Building a superpotential for the smeared Cornell potential for bottom–charm mesons, one function at a time

In the continuum in three dimensions, H = −0.4∇² + V(r), in GeV and GeV⁻¹, for a reduced mass of 1.25, with V(r) = −0.6 erf(0.5r)/r + 0.18r. Bound the lowest level E with ℓ = 2 and with ℓ = 4 by factorizing H. Errors are relative to the kinetic energy.

Bounds are rounded outwards (lower ones down, upper ones up). Errors come from the printed numbers, unless stated otherwise.

For ℓ = 2 and any φ(r), let A = d/dr − 3/r + φ. On reduced radial functions H = 0.4A†A + L, where L = V + 0.4(φ′ + 6φ/r − φ²), so E ≥ inf L (Barta), as A†A ≥ 0. If the solution of Au = 0 has a finite norm and energy, it gives the upper bound ⟨L⟩. Maximizing inf L is a convex problem. Of 32 candidate terms, each step adds the one that does best and can be rounded and proved in interval arithmetic, with near ties going to the shorter formula. A few of the others, picked by rank, are compared with it, using unrounded and uncertified optima. The tables give each step's bounds, L at a few radii, and the time to round and prove the lower bound. Errors are measured from the middle of the node count's interval.

1. Alone, r e^(−0.1r) leaves an error of 4.4%. Using √r instead would make it 1.3 times as large, and using √(1 + r) instead would make it 2.2 times as large. With φ = 0.41r e^(−0.1r), L = 0.18r − 0.6 erf(0.5r)/r + 1.148e^(−0.1r) − 0.0164r e^(−0.1r) − 0.06724r²e^(−0.2r) ≥ 0.807, tightest at r ≈ 4.7.
2. Adding r/√(25 + r²) removes 81% of the error. That gain would be 99% as large with e^(−r), 97% with r/(1 + r²) and 91% with r e^(−r²). With φ = 0.55r e^(−0.1r) − 0.669r/√(25 + r²), L = 0.18r − 0.6 erf(0.5r)/r + 1.54e^(−0.1r) − 0.022r e^(−0.1r) − 0.121r²e^(−0.2r) − 1.8732/√(25 + r²) + 0.29436r²e^(−0.1r)/√(25 + r²) − 0.1790244r²/(25 + r²) + 0.2676r²/(25 + r²)^(3/2) ≥ 0.8206, tightest at r ≈ 1.6 and 3.6.
3. Adding r e^(−0.04r²) removes 51% of the error. That gain would be 96% as large with r/√(100 + r²), under 1% with e^(−r) and under 1% with a constant. With φ = 0.8r e^(−0.1r) − 1.64r/√(25 + r²) − 0.0242r e^(−0.04r²), φ′ = 0.08(10 − r)e^(−0.1r) − 41/(25 + r²)^(3/2) + 0.000968(2r² − 25)e^(−0.04r²) and L ≥ 0.8222, tightest at r ≈ 2.5 and 4.4.
4. Adding r e^(−0.5r) removes 96% of the error. That gain would be 98% as large with r e^(−0.01r²). With φ = −0.56r e^(−0.1r) + 4.3365r/√(25 + r²) − 0.12451r e^(−0.04r²) + 0.23605r e^(−0.5r), φ′ = 0.056(r − 10)e^(−0.1r) + 108.4125/(25 + r²)^(3/2) + 0.0049804(2r² − 25)e^(−0.04r²) + 0.118025(2 − r)e^(−0.5r) and L ≥ 0.823695, tightest at r ≈ 1.8, 3.3 and 5.1.
5. Adding r e^(−0.01r²) removes 59% of the error. That gain would be 32% as large with r e^(−0.2r). With φ = −0.03r e^(−0.1r) + 2.64r/√(25 + r²) − 0.0898r e^(−0.04r²) + 0.11517r e^(−0.5r) − 0.108227r e^(−0.01r²), φ′ = 0.003(r − 10)e^(−0.1r) + 66/(25 + r²)^(3/2) + 0.003592(2r² − 25)e^(−0.04r²) + 0.057585(2 − r)e^(−0.5r) + 0.00216454(r² − 50)e^(−0.01r²) and L ≥ 0.82373, tightest at r ≈ 2.2, 3.5 and 5.4.

A validated node count gives 0.823754642 < E < 0.823754643, with a kinetic energy near 0.381.
step | lower | error | upper | error | L(1) | L(2.4) | L(3.4) | L(4.5) | L(6) | time
1 | 0.807 | 4.4% | u ∉ L² | – | 0.837 | 0.837 | 0.822 | 0.808 | 0.827 | 30 ms
2 | 0.8206 | 0.83% | u ∉ L² | – | 0.8222 | 0.8213 | 0.8208 | 0.8237 | 0.8601 | 80 ms
3 | 0.8222 | 0.41% | u ∉ L² | – | 0.8482 | 0.8223 | 0.8229 | 0.8222 | 0.8379 | 0.1 s
4 | 0.823695 | 0.016% | 0.82375504 | 0.00010% | 0.824535 | 0.823723 | 0.823698 | 0.823735 | 0.824239 | 0.3 s
5 | 0.82373 | 0.0065% | 0.823754701 | 0.000015% | 0.824259 | 0.823735 | 0.823731 | 0.823754 | 0.823846 | 0.4 s

Refitting without one term multiplies the final unrounded error by 1.0 (r e^(−0.1r)), 5.6 (r/√(25 + r²)), 10 (r e^(−0.04r²)), 3.9 (r e^(−0.5r)) and 2.5 (r e^(−0.01r²)). At step 4 the dual optimum (uncertified), the lowest-energy distribution that these terms can't rule out, puts probabilities 0.15, 0.65 and 0.20 at r ≈ 1.8, 3.3 and 5.2. Its ⟨r⟩ ≈ 3.46 and ⟨V⟩ ≈ 0.443 compare with the true 3.45 and 0.442.

For ℓ = 4, L = V + 0.4(φ′ + 10φ/r − φ²).

1. Alone, √r leaves an error of 3.5%. Using √(1 + r) instead would make it 1.5 times as large, and using r/√(25 + r²) instead would make it 2.6 times as large. With φ = 0.5√r, L = 2.1/√r + 0.08r − 0.6 erf(0.5r)/r ≥ 1.216, tightest at r ≈ 4.5. Here u = r⁵ exp(−r^(3/2)/3).
2. Adding r/(400 + r²) removes 95% of the error. That gain would be about as large with r e^(−0.0025r²). With φ = 0.293√r + 41.04r/(400 + r²), L = 1.2306/√r + 0.1456604r − 0.6 erf(0.5r)/r + 180.576/(400 + r²) − 9.619776r^(3/2)/(400 + r²) − 706.54464r²/(400 + r²)² ≥ 1.23237, tightest at r ≈ 3.9 and 6.4. Here u = r⁵ (400 + r²)^(−20.52) exp(−293r^(3/2)/1500).
3. Adding r e^(−0.25r²) removes 71% of the error. That gain would be 73% as large with r/√(1 + r²). With φ = 0.294√r + 40.73r/(400 + r²) − 0.028r e^(−0.25r²), φ′ = 0.147/√r − 40.73(20 + r)(r − 20)/(400 + r²)² + 0.014(r² − 2)e^(−0.25r²) and L ≥ 1.23295, tightest at r ≈ 3.2 and 5.7.

A validated node count gives 1.23318183 < E < 1.23318184, with a kinetic energy near 0.496.
step | lower | error | upper | error | L(2) | L(3.7) | L(4.8) | L(6) | L(8) | time
1 | 1.216 | 3.5% | 1.23418 | 0.20% | 1.392 | 1.227 | 1.218 | 1.237 | 1.307 | 20 ms
2 | 1.23237 | 0.16% | 1.233193 | 0.0023% | 1.2710 | 1.23247 | 1.23270 | 1.23245 | 1.23539 | 70 ms
3 | 1.23295 | 0.047% | 1.2331836 | 0.00036% | 1.2436 | 1.23299 | 1.23299 | 1.23297 | 1.23710 | 0.1 s

At step 3 the dual optimum (uncertified), the lowest-energy distribution that these terms can't rule out, puts probabilities 0.306 and 0.694 at r ≈ 3.24 and 5.52. Its ⟨r⟩ ≈ 4.82 and ⟨V⟩ ≈ 0.737 compare with the true 4.82 and 0.737.

These factorizations alone put the excitation energy between 0.40919 and 0.40946.